13 + 12 unequal charges on the sphere S² with the Yukawa repulsion exp(−2r)/r

25 classical particles lie on the unit sphere in ℝ³: 13 of kind A with charge q = 1 and 12 of kind B with charge q = 2. A pair at chord distance r has the energy qq′ times exp(−2r)/r. Enclose the lowest total energy E₀.

Bounds are rounded outwards (lower ones down, upper ones up). Unless stated otherwise, gaps come from the printed bounds.

Write exp(−2r)/r as f(t), with t = x·y = 1 − r²/2. The zonal polynomials of S² are P₁ = t, P₂ = (3t² − 1)/2, P₃ = (5t³ − 3t)/2, P₄ = (35t⁴ − 30t² + 3)/8, … By the addition theorem, Σ_ij z_i z_j P_k(t_ij) ≥ 0 for any weights z.

First take z = q. Then any h = Σ c_k P_k ≤ f with c₁, c₂, … ≥ 0 gives E₀ ≥ [1369c₀ − 61h(1)]/2, as Σq = 37 and Σq² = 61. That is the Delsarte–Yudin problem for M = 1369/61 ≈ 22.443 equal particles. If their low multipoles vanished, a particle's partners would have Σ t^j = M⟨t^j⟩ − 1, with the uniform average ⟨t^j⟩, that is −1, 6.4809, −1, 3.4885, −1, 2.2061, … The best h of degree m touches f at the nodes t of their Gauss or Radau rule, with weights w, and proves 30.5 Σ w f. The table skips some m, and uses the unrounded t and w.
m | t (w) | f(t) | lower bound
1 | −0.047 (21.44) | 0.03827 | 25.0
2 | −1 (5.32), 0.268 (16.12) | 0.009158, 0.07352 | 37.6
3 | −0.602 (10.57), 0.494 (10.87) | 0.01557, 0.1328 | 49.0
4 | −1 (2.32), −0.338 (10.75), 0.592 (8.37) | 0.009158, 0.02320, 0.1817 | 54.64
5 | −0.795 (5.68), −0.085 (9.22), 0.657 (6.54) | 0.01193, 0.03564, 0.2306 | 58.10
7 | −0.905 (2.73), −0.509 (5.99), 0.102 (7.26), 0.692 (5.47) | 0.01033, 0.01783, 0.05114, 0.2648 | 59.58

A single h touches f at the same t for all pairs, whatever their charges. Instead give pairs of the kinds a and b their own h_ab = c_ab + Σ G_k[a, b] P_k ≤ f. If the matrices G_k are positive semidefinite, each multipole term T_k = ½ Σ_ij q_i q_j G_k[a_i, a_j] P_k(t_ij) is nonnegative, and E is a constant plus Σ_pairs qq′(f − h_ab) + Σ T_k. A certificate of degree 4, checked in interval arithmetic, is
h_AA = 0.11224 + 0.2347 P₁ + 0.2097 P₂ + 0.1425 P₃ + 0.0644 P₄
h_AB = 0.10985 + 0.2172 P₁ + 0.1867 P₂ + 0.1165 P₃ + 0.0463 P₄
h_BB = 0.10626 + 0.2011 P₁ + 0.1663 P₂ + 0.0957 P₃ + 0.0333 P₄
The G_k pass an exact positivity test, with determinants 2.2×10⁻⁵, 1.6×10⁻⁵, 6.5×10⁻⁵, 8.3×10⁻⁷. The constant is qq′c_ab for each pair, less ½q² Σ_k G_k[a, a] for each particle:
E₀ ≥ 78 × 0.11224 + 312 × 0.10985 + 264 × 0.10626 − 6.5 × 0.6513 − 24 × 0.4964 = 54.93351.

Semidefinite programs give the best certificates. The middle columns are the dual optimum's nearest shell with at least 0.05 partners, as t (partners), and are uncertified.
degree | A around A | A around B | B around B | lower bound | seconds
1 | −0.011 (12) | −0.039 (13) | −0.067 (11) | 25.0 | 0.09
2 | 0.317 (9.63) | 0.279 (9.4) | 0.24 (8.49) | 37.7 | 0.1
4 | 0.659 (6.04) | 0.606 (4.12) | 0.549 (4.96) | 54.97 | 0.2
6 | 0.774 (3.58) | 0.703 (2.85) | 0.624 (3.63) | 60.102 | 0.3
8 | 0.801 (1.9) | 0.72 (3.53) | 0.622 (2.88) | 60.700 | 0.4
13 | 0.795 (1.23) | 0.724 (4.04) | 0.639 (2.1) | 60.8160 | 0.8
22 | 0.794 (1.23) | 0.724 (4.04) | 0.639 (2.09) | 60.8174 | 1.5

The best of 800 numerical descents (point group C1) has its nearest pairs in these ranges (up to four in a row).
pairs | t (partners) | energy of all such pairs
A around A | 0.83 to 0.77 (1.54), 0.44 to 0.25 (2.77), 0.11 to 0.02 (2.62), −0.23 to −0.24 (0.31) | 7.3411
A around B | 0.76 to 0.68 (3.75), 0.29 to 0.12 (2.42), −0.03 to −0.13 (1.42), −0.28 to −0.64 (3.83) | 34.5155
B around B | 0.65 to 0.6 (2.33), 0.22 to 0.08 (3.67), −0.14 to −0.25 (1), −0.44 to −0.69 (2.5) | 19.0246
So 60.8174 ≤ E₀ ≤ 60.8812. Relative to the upper bound, the gap is 2.1% with a single h of degree 7, and with matrices 59% at degree 1, 38% at 2, 9.7% at 4, 1.3% at 6, 0.30% at 8, 0.11% at 13 and 0.10% at 22.

From unrounded values, the last gap comes from f − h on AB pairs (20%), f − h on AA pairs (20%), T₈ (12%), f − h on BB pairs (7%) and other terms, each no larger (41% in all). In the degree-22 certificate, the top eigenvectors of G₁, G₂, …, times the charges, weight a B 1.77, 1.66, 1.52, 1.35, 1.12, 0.83, 0.46, −0.11 times as much as an A, against the charge ratio 2.